Consistent marginals for the spin-1 Heisenberg asymmetric sawtooth chain

Each cell n ∈ ℤ has spins aₙ and bₙ of length 1 (ħ = 1), and

H = Σₙ [aₙ·bₙ − 0.5 bₙ·aₙ₊₁ + 2 aₙ·aₙ₊₁].

Bound the ground-state energy per cell, e, by requiring a cluster's density matrix to look translation invariant.

Gaps and percentages come from the printed, rounded numbers, unless stated otherwise.

On the consecutive sites b₁, a₂, b₂, a₃, b₃, a₄ (written b₁…a₄), sharing each term equally among its copies gives

K = (1/2) (a₂·b₂ + a₃·b₃) − (1/6) (b₁·a₂ + b₂·a₃ + b₃·a₄) + a₂·a₃ + a₃·a₄,

whose translates add up to H. The lowest sectors of K begin at −4.317 for total spin 0 (15 multiplets), −4.410 for 1 (36) and −4.5563 for 2 (40). So e ≥ −4.557 (bounds are verified and rounded outwards). Averaged over translations, the true state has the same reduced density matrix (marginal) on b₁…a₃ and b₂…a₄, and minimizing ⟨K⟩ under that condition raises the bound to −4.386. To see what matters, each row below requires one more operator to have the same mean on all its copies in the cluster. Each was picked for its gain and simplicity, from up to 13 tried at that step.

operator | copies' means in the previous optimal density matrix | e ≥ | part of the full gain so far | lost if only this row is dropped (from unrounded values)
aₙ·bₙ | −1.54, −1.14 | −4.470 | 51% | 40%
bₙ·aₙ₊₂ | −0.71, −1.25 | −4.413 | 84% | 15%
bₙ·aₙ₊₁ | 0.95, 0.88, 0.98 | −4.397 | 94% | 13%
bₙ·bₙ₊₁ | −1.266, −1.333 | −4.392 | 96% | 5%
aₙ·aₙ₊₁ | −1.33, −1.25 | −4.387 | 99% | 3%

The multipliers of these conditions add terms that cancel between translates. Rounded, they give the certificate

K′ = a₃·b₃ + 0.2 b₁·a₂ − 1.1 b₂·a₃ + 0.4 b₃·a₄ + 0.9 a₂·a₃ + 1.1 a₃·a₄ + 0.2 b₁·a₃ − 0.2 b₂·a₄ + 0.1 b₁·b₂ − 0.1 b₂·b₃.

The lowest sectors of K′ begin at −4.305 for total spin 0, −4.387 for 1 and −4.391 for 2. So e ≥ −4.391. The last row's −4.387 uses the multipliers before rounding, and the full −4.386 uses all the conditions, in separate certificates.

Matrix-product states of bond dimension χ give e ≤ −4.130 (χ = 2), −4.203 (χ = 4), −4.236 (χ = 8), −4.245 (χ = 16) and −4.248 (χ = 32). The best product state found has −3.500, so the correlation energy is about 0.748. The table's three lower bounds impose no condition, equal means for the terms of H, and equal marginals. The gap from the third to −4.248 is given relative to the correlation energy.

best cluster tried of each length | states | no condition | terms of H | marginals | gap | time
a₁b₁a₂ | 27 | −5.108 | −5.108 | −5.108 | 115% | 0.06 s
a₁…a₃ | 243 | −4.614 | −4.5 | −4.5 | 34% | 0.2 s
b₁…a₄ | 729 | −4.557 | −4.415 | −4.386 | 18% | 0.2 s
a₁…a₄ | 2187 | −4.508 | −4.384 | −4.372 | 17% | 0.9 s
a₁…b₄ | 6561 | −4.512 | −4.384 | −4.372 | 17% | 8 s

Hence −4.372 ≤ e ≤ −4.248. The lower bound comes from the marginals on a₁…a₄, by a separate certificate that is not printed. On a₁…b₄, operators outside H close 9% of the gap left at −4.384.

uncertified mean | optimum on 6 spins | on 8 | trial state
aₙ·bₙ | −1.329 | −1.313 | −1.296
bₙ·aₙ₊₁ | 0.950 | 0.961 | 0.941
aₙ·aₙ₊₁ | −1.290 | −1.289 | −1.241
bₙ·aₙ₊₂ | −0.950 | −0.988 | −0.889
bₙ·bₙ₊₁ | −1.290 | −1.288 | −1.148

The optimum has entropy 2.43 bits on b₁…a₄ but 2.83 on b₁…a₃, a drop that no translation-invariant state can have. On a₁…b₄ the drop is 2.2 bits.

With coefficient g on O = aₙ·aₙ₊₁, equal marginals within a₁…a₄ and freshly optimized trial states with χ ≤ 16 give:

g | e ≥ | e ≤ | product state | gap | ⟨O⟩ at the optimum | in the trial state
0.5 | −2.581 | −2.536 | −2.000 | 8.4% | −1.021 | −0.948
1 | −3.133 | −3.056 | −2.500 | 14% | −1.169 | −1.114
2 | −4.372 | −4.245 | −3.500 | 17% | −1.289 | −1.240
3 | −5.690 | −5.514 | −4.500 | 17% | −1.343 | −1.290
4 | −7.051 | −6.819 | −5.500 | 18% | −1.376 | −1.317